Stability against breakup of charges (−1, +3, +1, −3) of masses (5, 1, 1, 1) in a plane

Four point charges move in a continuous plane, with H = Σ pᵢ²/2mᵢ + Σᵢ<ⱼ qᵢqⱼ/rᵢⱼ and ħ = 1. Particles 1 to 4 have charges −1, +3, +1, −3 and masses 5, 1, 1, 1. E is the bottom of the spectrum, at zero total momentum. Labels such as 12 name groups of particles. Is there a bound state, and by how much?

All bounds are rounded outwards (lower ones down, upper ones up), with T and the required −V rounded up. Percentages come from the printed numbers and, except the first trial function's, are rounded down.

By the HVZ theorem the continuum starts at the lowest breakup into two fragments. A trial energy proves binding only against lower bounds on those. A fragment with no attraction counts as 0, and a pair with attraction −g/r and ν = 1/mᵢ + 1/mⱼ has −2g²/ν. Triples are bounded below by a verified local energy (Barta) or by their pairs. Upper bounds come from Gaussians or from their own breakups. Rounded outwards:
12: g = 3, ν = 1.2, energy −15
13: g = 1, ν = 1.2, energy [−1.667, −1.666]
24: g = 9, ν = 2, energy −81
34: g = 3, ν = 2, energy −9
123: [−15.025, −15.000], not shown to be below its pair 12
124: [−81.465, −81.012], at least 0.014% below its pair 24
134: [−9.014, −9.000], not shown to be below its pair 34
234: [−81.343, −81.000], not shown to be below its pair 24

The breakups are:
fragments | their charges | energy
13 + 24 | 0, 0 | [−82.667, −82.666]
124 + 3 | −1, +1 | [−81.465, −81.012]
234 + 1 | +1, −1 | [−81.343, −81.000]
12 + 34 | +2, −2 | −24
123 + 4 | +3, −3 | [−15.025, −15.000]
134 + 2 | −3, +3 | [−9.014, −9.000]
14 + 23 | −4, +4 | 0
The lowest is 13 + 24.

A first trial function is exp(−Σ aᵢⱼrᵢⱼ²), with a₁₂ = 0.066, a₁₃ = 1.1, a₂₄ = 32, a₃₄ = 0.024 and the rest zero. Its kinetic energy is Σaν ≈ (0.066 × 1.2 + 1.1 × 1.2 + 32 × 2 + 0.024 × 2) ≈ 65.4. Each ⟨1/r⟩ is √(2π/Ω), where Ω is the pair's resistance in a network of conductances aᵢⱼ: Ω₁₂ = 11.18, Ω₁₃ = 0.8948, Ω₁₄ = 11.19, Ω₂₃ = 11.59, Ω₂₄ = 0.03123, Ω₃₄ = 11.61. The potential energy is −3 × 0.7497 − 2.650 + 3 × 0.7493 + 3 × 0.7363 − 9 × 14.18 − 3 × 0.7357 ≈ −130.3. The total, about −64.9, is 21% short of −82.667.

Sums of such Gaussians, with every aᵢⱼ locally optimized as a random search adds terms, under a growing cap on their widths, give in ball arithmetic the upper bounds U. Margins are relative, and rounded down.
Gaussians | U | margin below −82.667 | seconds
1 | −64.9 | −21.5% | 0.06
3 | −81.2 | −1.78% | 0.2
8 | −82.4 | −0.323% | 0.6
20 | −82.625 | −0.0509% | 1.3
60 | −82.729 | 0.0749% | 2.5
200 | −82.750 | 0.100% | 9.2

U first passes −82.667 with 60 Gaussians. The system is bound, by at least 0.0830. A separate splitting of H into triples gives E ≥ −84.20, so the binding energy is at most 1.54.

In the last trial state (⟨1/r⟩ is rounded so as to raise the energy, and ⟨r⟩ is uncertified):
pairs | qᵢqⱼ | ⟨1/r⟩ | ⟨r⟩ | ⟨r⟩ of the pair alone
12 | −3 | 1.9516 | 1.28 | 0.200
13 | −1 | 3.3607 | 0.590 | 0.600
14 | +3 | 1.7432 | 1.28 | –
23 | +3 | 1.4276 | 1.40 | –
24 | −9 | 17.920 | 0.112 | 0.111
34 | −3 | 1.5052 | 1.40 | 0.333
Its potential energy is thus V ≤ −165.49, and its kinetic energy is found to be T ≤ 1.9341/m₁ + 40.540/m₂ + 1.4745/m₃ + 40.350/m₄. For other masses the same state, best dilated, gives E ≤ −V²/(4T). That proves binding if it's below each breakup whose fragments don't have opposite charges, since a 1/r tail binds any that do. For example:
change | T | E ≤ | those breakups ≥ | verdict
m₂ × 0.5 | 123.30 | −55.52 | −55.67 (13 + 24) | undecided
m₂ × 0.9 | 87.256 | −78.46 | −78.41 (13 + 24) | bound
m₂ × 1.1 | 79.066 | −86.59 | −86.53 (13 + 24) | bound
m₂ × 2 | 62.482 | −109.57 | −109.67 (13 + 24) | undecided
m₃ × 0.5 | 84.226 | −81.29 | −81.91 (13 + 24) | undecided
m₃ × 0.9 | 82.916 | −82.57 | −82.53 (13 + 24) | bound
m₃ × 1.1 | 82.618 | −82.87 | −82.81 (13 + 24) | bound
m₃ × 2 | 82.015 | −83.48 | −83.86 (13 + 24) | undecided
m₄ × 0.5 | 123.11 | −55.61 | −55.67 (13 + 24) | undecided
m₄ × 0.9 | 87.235 | −78.48 | −78.41 (13 + 24) | bound
m₄ × 1.1 | 79.084 | −86.57 | −86.53 (13 + 24) | bound
m₄ × 2 | 62.577 | −109.41 | −109.67 (13 + 24) | undecided
At the original masses it's enough that −V ≥ 165.42 > √(4 × 82.752 × 82.667). The repulsions add up to at most 9.513 and can only raise thresholds, so they could all be 0.73% stronger.